One biased qubit and two modes with transverse and anisotropic coupling

With Pauli matrices X, Y, Z and untruncated oscillators a and b, in units of a's quantum,
H = 0.25X + 1.5Z + a†a + 1.5b†b + X(a + a†) + [(0.6X + 0.3iY)b† + h.c.].
Bound the ground energy E from below, by sums of squares and by constraints on the ground state's moments.

Bounds are rounded outwards (lower ones down, upper ones up). Gaps and percentages come from the printed numbers, unless stated otherwise.

H is real. A Ritz state with up to 12 quanta gives E ≤ −2.07946071, which is S ≈ 0.559 below the uncoupled level at −1.5207. Dropping the squares A†A with A = X + a and 1.5A†A with A = 0.4X + 0.2iY + b leaves −1.3 + 0.25X + 1.74Z, so E ≥ −3.0579, a gap of 1.8 S.

Any other squares A†A may be dropped too, if what remains acts on the qubit alone. Letting A combine a, a†, b, b† and qubit operators of the same symmetry gives −2.1956, closing 88% of that gap. Further terms in A, the best pair first, with the runners-up in brackets:
Za and Za†: −2.1259, 95% closed (in their place, the pair with Zb would reach about −2.1491 and that with Xa −2.1805).
iYa and iYa†: −2.1046, 97% closed (in their place, the pair with Zb would reach about −2.1119 and that with Xb −2.1178).
Zb and Zb†: −2.0979, 98% closed (in their place, the pair with Xa would reach about −2.1039 and that with iYb −2.1039).
iYb and iYb†: −2.0915, 99% closed (in their place, the pair with Xa would reach about −2.0929 and that with Xb −2.0964).

Pruned and rounded, such a certificate is H = R + Σ Qᵢⱼvᵢ†vⱼ, with Q positive semidefinite and given by its lower triangle:
v = (X, iY, Z, a, a†, b, b†, Za, Za†),
Q = [0.786; −0.786, 1.131; −0.095, 0.125, 0.069; 0.077, 0.037, 0.044, 0.217; 0.116, −0.142, −0.044, −0.027, 0.035; 0.4, 0.046, 0.05, −0.044, 0.012, 1.431; 0.2, −0.254, −0.05, −0.012, 0.044, 0, 0.069; −0.299, 0.632, −0.05, 0.036, −0.013, 0.052, −0.082, 0.7; −0.12, 0.175, 0.05, 0.013, −0.036, 0.082, −0.052, 0.027, 0.048].
Expanding reproduces H's terms with oscillators, for example:
Xa: 0.077 + 0.116 + 0.632 + 0.175 = 1
Xb: 0.4 + 0.2 = 0.6
iYb: −0.046 − 0.254 = −0.3
a†a: 0.217 + 0.035 + 0.7 + 0.048 = 1
b†b: 1.431 + 0.069 = 1.5
a: −0.05 + 0.05 = 0
iYa: 0.299 − 0.12 − 0.037 − 0.142 = 0
Za: 0.044 − 0.044 = 0
Zb: 0.05 − 0.05 = 0
a²: −0.027 + 0.027 = 0
What remains is R = −2.138, so E ≥ −2.138. This short version closes 94% of the first gap.

Allowing every A that is linear in the oscillators is the same as minimizing ⟨H⟩ over moments of degree 2 with all ⟨A†A⟩ ≥ 0, and gives −2.0914. An eigenstate also has ⟨[H, O]⟩ = 0, which that optimum violates. Of the most violated cases, these four gain most, with shares from unrounded bounds:
[H, Xa] = −1 − Xa + 3iYa − 0.6(Zab − Zb†a) has the mean 0.056. Imposed alone, it closes 11% of what is left.
[H, Za] = −iY − 0.5iYa − Za − 2i(Ya² + Ya†a) + 0.6(Xab − Xb†a) − 1.2i(Yab + Yb†a) has the mean 0.065. Imposed alone, it closes 7.1% of what is left.
[H, iYa] = −Z + 3Xa − iYa − 0.5Za − 2(Za² + Za†a) − 1.2(Zab + Zb†a) has the mean 0.089. Imposed alone, it closes 3.2% of what is left.
[H, Xb] = −0.6 + 0.3Z − 1.5Xb + 3iYb − 0.6(Zb² − Zb†b) has the mean 0.030. Imposed alone, it closes 1.9% of what is left.
A ground state has ⟨O†[H, O]⟩ ≥ 0 as well, since O cannot lower its energy. The cases that limit the fourth moments are
O = a²: ⟨2Xa†²a + 2a†²a²⟩ ≤ 0.
O = ab: ⟨0.6Xa†b†a + 0.3iYa†b†a + Xa†b†b + 2.5a†b†ab⟩ ≤ 0.
O = b²: ⟨1.2Xb†²b + 0.6iYb†²b + 3b†²b²⟩ ≤ 0.

In the table O runs over the products whose commutator fits the degree, and ⟨Oᵢ†[H, Oⱼ]⟩ is a positive matrix.
constraints | moments | lower bound | gap/S | time
degree 2: squares | 32 | −2.0914 | 0.021 | 10 ms
and [H, O] | 32 | −2.0831 | 0.0065 | 10 ms
and O†[H, O] | 32 | −2.0831 | 0.0065 | 20 ms
degree 4: squares alone | 145 | −2.0914 | 0.021 | 70 ms
and O†[H, O] for O = a², ab, b² | 145 | −2.08046 | 0.0018 | 50 ms
and [H, O] | 145 | −2.07978 | 5.7e-4 | 60 ms
and O†[H, O] | 145 | −2.07946092 | 3.8e-7 | 0.1 s
Squares of degree 4 alone gain nothing, as their quartic terms cannot cancel. The solver's residuals are bounded with the ground state's ‖aᵏψ‖ ≤ 1 and ‖bᵏψ‖ ≤ 0.6ᵏ, which follow from taking those powers for O. Maximizing ⟨H⟩ under the last row's constraints gives E ≤ −2.079448 with no trial state.

With ⟨H⟩ held below the Ritz bound, the sixth row encloses these moments of the equal mixture of ground states:
moment | first row's optimum (uncertified) | proved
⟨X⟩ | −0.460 | [−0.516, −0.510]
⟨Z⟩ | −0.671 | [−0.680, −0.678]
⟨Xa⟩ | −0.552 | [−0.528, −0.526]
⟨Xb⟩ | −0.281 | [−0.2706, −0.2700]
⟨iYb⟩ | 0.125 | [0.1236, 0.1240]
⟨a²⟩ | 0.552 | [0.526, 0.528]
⟨a†a⟩ | 0.414 | [0.394, 0.398]
⟨b†b⟩ | 0.088 | [0.0824, 0.0829]